Two electrons in an elliptic quantum dot in a magnetic field

Two electrons in a trap with frequencies 1 and 3, and a magnetic field of cyclotron frequency 1.5, have the relative Hamiltonian H = p² + ¼[1.5625x² + 9.5625y²] − 0.75L + λ/r on ℝ², in oscillator units, with λ = 4 and L the angular momentum. E₁ ≤ E₂ ≤ … are its triplet levels that are odd under inversion.

Bounds, including ρ, are rounded outwards (lower ones down, upper ones up), and the starting bound on E₇ is lowered by a further 0.001. Gaps come from the printed numbers.

At λ = 0 the modes have frequencies ½[√(4² + 1.5²) ∓ √(2² + 1.5²)], so the levels 0.8860(i + ½) + 3.3860(j + ½), with i + j odd, begin with 3.0220 at (1, 0), 4.7940 at (3, 0), 5.5220 at (0, 1), 6.5660 at (5, 0), 7.2940 at (2, 1), 8.3380 at (7, 0) and 9.0660 at (4, 1). The tangent 4/r ≥ 6/2.27 − 2r²/2.27³ takes 0.68393 off each squared trap frequency, leaving modes 0.4971 and 3.2611. So E₁ ≥ 5.019 from 2.6432 + 1.5 × 0.4971 + 0.5 × 3.2611 and E₂ ≥ 6.013 from 2.6432 + 3.5 × 0.4971 + 0.5 × 3.2611.

Trial functions are rᵏ exp(ilθ) exp(−0.5r²), with θ the angle from the x axis and |l| ≤ k ≤ D. H sends rᵏ to (l² − k²)rᵏ⁻² + λrᵏ⁻¹ + (2k + 2 − 0.75l)rᵏ + (1.390625 − 2 cos²θ)rᵏ⁺², and between l = −1, 1 and 3, cos²θ has diagonal 1/2, 1/2, 1/2 and couplings 1/4 and 1/4.

Levels rise with λ, and if Eₙ₊₁ ≥ ρ, a state with mean η < ρ and variance σ² proves Eₙ ≥ η − σ²/(ρ − η). So start from E₇ ≥ 9.065, and raise λ while the Ritz value of E₆ (D = 28) stays under that.
λ | Ritz values just below η | η − σ²/(ρ − η) | from here on
1.6 | 5.68, 6.90, 7.33, 8.21 | 8.9982 − 0.0047/(9.065 − 8.9982) | E₆ ≥ 8.927
2.7 | 4.74, 6.26, 7.67, 7.89 | 8.8308 − (2.3×10⁻⁶)/(8.927 − 8.8308) | E₅ ≥ 8.83
4 | 5.42, 6.90, 8.34 | 8.6356 − 0.00028/(8.83 − 8.6356) | E₄ ≥ 8.634

At λ = 4, take ρ = 8.634. On the lowest three Ritz vectors, each negative eigenvalue μ of H − ρ against (H − ρ)² gives one of Lehmann's lower bounds ρ + 1/μ, from E₃ down. E₁'s gap is relative to its Coulomb shift 2.39.
D | functions | E₃ | E₂ | E₁ | σ² for E₁ | gap | time
4 | 12 | [5.73, 8.84] | ≤ 8.638 | ≤ 5.815 | 1.4 | – | 10 ms
6 | 24 | [5.92, 8.62] | [4.39, 7.69] | [−19.46, 5.56] | 0.66 | 1047% | 10 ms
8 | 40 | [6.72, 8.54] | [5.64, 7.25] | [5.04, 5.46] | 0.29 | 18% | 20 ms
12 | 84 | [7.24, 8.46] | [5.86, 6.96] | [5.367, 5.420] | 0.033 | 2.2% | 40 ms
16 | 144 | [7.36, 8.38] | [6.79, 6.91] | [5.4155, 5.4167] | 0.0023 | 0.050% | 70 ms
24 | 312 | [8.325, 8.344] | [6.90008, 6.90028] | [5.4165411, 5.4165426] | 4.4×10⁻⁶ | 6.3×10⁻⁵% | 0.21 s
32 | 544 | [8.343430, 8.343500] | [6.90025915, 6.90025952] | [5.416542376, 5.416542379] | 4.9×10⁻⁹ | 1.3×10⁻⁷% | 0.49 s
For E₁ alone, ρ = 6.013 would have served too. E₁'s trial state has weights 0.0007, 0.0120, 0.1315, 0.4513, 0.2760, 0.0956, 0.0255, 0.0058, 0.0012, 0.0002 in l = −5, −3, −1, 1, 3, 5, 7, 9, 11, 13, and under 0.0001 in each other l.